Bounds on BHe₂⁷⁺ (isosceles triangle with apex angle 45°, R = 0.8 bohr) carried over from other molecules

Two electrons move in the continuum around fixed nuclei: He(1) and He(2) are each a distance R from B, at an angle of 45°, where R = 0.8. In atomic units Ĥ = h₁ + h₂ + 1/r₁₂, with h = −∇²/2 − 2/r_He(1) − 5/r_B − 2/r_He(2). Energies omit the nuclear repulsion, 4/0.6123 + 2·10/0.8 ≈ 31.533. The point group is C2v, with He(1) at (0, 0.31, −0.41), B at (0, 0, 0.33) and He(2) at (0, −0.31, −0.41). How well do certified results for other charges and sizes bound the energy E of its lowest singlet and triplet, with no new integral?

Bounds are rounded outwards (lower ones down, upper ones up), with L/κ and its weighted sum rounded down and the cost of missing charge up. Percentages come from the printed numbers.

Let another molecule have the certified lower bound L, and fit on some of these centres when enlarged κ times. Scaling gives κT − ΣZ/r + 1/r₁₂ ≥ L/κ with its charges Z, where T is the kinetic energy. Averaging over equivalent placings shares those charges out. From a library of solved molecules of comparable charge and size, a linear program picks some, with weights w that use no more repulsion than Ĥ has (Σw ≤ 1), and leave a share t = 1 − Σwκ ≥ 0 of T. If charges totalling z are missing once w is rounded down, they and tT are bounded like a hydrogenic atom, which costs z²/t for singlets and 5z²/(8t) for triplets. Then E is at least Σ wL/κ less that cost. Each row names a molecule, its charges and the centres that it is put on, and κ is the first two centres' distance here over that in the molecule (rounded up if irrational).

singlets of diatomics | L | κ | Z at He(1) | Z at B | L/κ | w
LiHe³⁺ (3, 2) on B, He(1) | −10.109 | 0.8/1.5 = 8/15 | 1 | 3 | −18.955 | 1/3
Be₂⁶⁺ (4, 4) on He(1), B | −23.854 | 0.8/1 = 0.8 | 2 | 4 | −29.818 | 0.25
CB⁹⁺ (6, 5) on B, He(1) | −51.191 | 0.8/0.6 = 4/3 | 2.5 | 6 | −38.394 | 1/6
OC¹²⁺ (8, 6) on B, He(1) | −84.816 | 0.8/0.5 = 1.6 | 3 | 8 | −53.010 | 0.25
weighted sum |  | 1 | 2 | 5 | −33.4244 | 1

No charge is missing, so E ≥ −33.4244.

singlets of up to three centres | L | κ | Z at He(1) | Z at B | L/κ | w
BeHe₂⁶⁺ (2, 4, 2) on He(1), B, He(2) | −22.192 | 0.8/1 = 0.8 | 2 | 4 | −27.740 | 0.75
OBe¹⁰⁺ (8, 4) on B, He(1) | −75.630 | 0.8/0.5 = 1.6 | 2 | 8 | −47.269 | 0.25
weighted sum |  | 1 | 2 | 5 | −32.6223 | 1

No charge is missing, so E ≥ −32.6223. From above, the library's best singlet trial function for this shape, that of BeHe₂⁶⁺ (2, 4, 2) on He(1), B, He(2), with κ = 0.8, has T ≤ 12.573, 1/r₁₂ ≤ 1.980 and Σ1/r ≥ 2.396 at He(1)/He(2) and 6.789 at B, so E ≤ 12.573/0.8² + (1.980 − 4·2.396 − 5·6.789)/0.8 ≤ −32.290.

triplets of diatomics | L | κ | Z at He(1) | Z at B | L/κ | w
LiHe³⁺ (3, 2) on B, He(1) | −9.062 | 0.8/1.5 = 8/15 | 1 | 3 | −16.992 | 3/14
Li₂⁴⁺ (3, 3) on He(1), B | −12.860 | 0.8/1.25 = 0.64 | 1.5 | 3 | −20.094 | 5/14
Be₂⁶⁺ (4, 4) on He(1), B | −22.842 | 0.8/1 = 0.8 | 2 | 4 | −28.553 | 1/28
OC¹²⁺ (8, 6) on B, He(1) | −74.797 | 0.8/0.5 = 1.6 | 3 | 8 | −46.749 | 11/28
weighted sum |  | 1 | 2 | 5 | −30.2030 | 1

No charge is missing, so E ≥ −30.2030.

triplets of up to three centres | L | κ | Z at He(1) | Z at B | L/κ | w
BeHe₂⁶⁺ (2, 4, 2) on He(1), B, He(2) | −19.579 | 0.8/1 = 0.8 | 2 | 4 | −24.474 | 1
weighted sum |  | 0.8 | 2 | 4 | −24.4740 | 1

With z = 1 and t = 0.2, E ≥ −24.4740 − 3.1250 = −27.5990. From above, the library's best triplet trial function for this shape, that of BeHe₂⁶⁺ (2, 4, 2) on He(1), B, He(2), with κ = 0.8, has T ≤ 12.538, 1/r₁₂ ≤ 1.008 and Σ1/r ≥ 3.081 at He(1)/He(2) and 5.199 at B, so E ≤ 12.538/0.8² + (1.008 − 4·3.081 − 5·5.199)/0.8 ≤ −27.048.

Solving this system directly shows the losses. In brackets is each bound's distance from the direct upper bound, relative to the ionization energy (the ion's ground energy, from a separate trial function, less this level's upper bound: −17.656 + 32.447 = 14.791 for ¹A₁, −17.656 + 27.151 = 9.495 for ³A₁):

spin | direct enclosure | direct, without electron repulsion | carried lower bounds | carried upper bound
singlet | [−32.4478055, −32.4477843] | −35.332 (19%) | −33.4244 (6.6%), −32.6223 (1.2%) | −32.290 (1.1%)
triplet | [−27.1518781, −27.1518026] | −28.438 (14%) | −30.2030 (32%), −27.5990 (4.7%) | −27.048 (1.1%)

The carried bounds alone put the triplet at least 4.6910 above the singlet.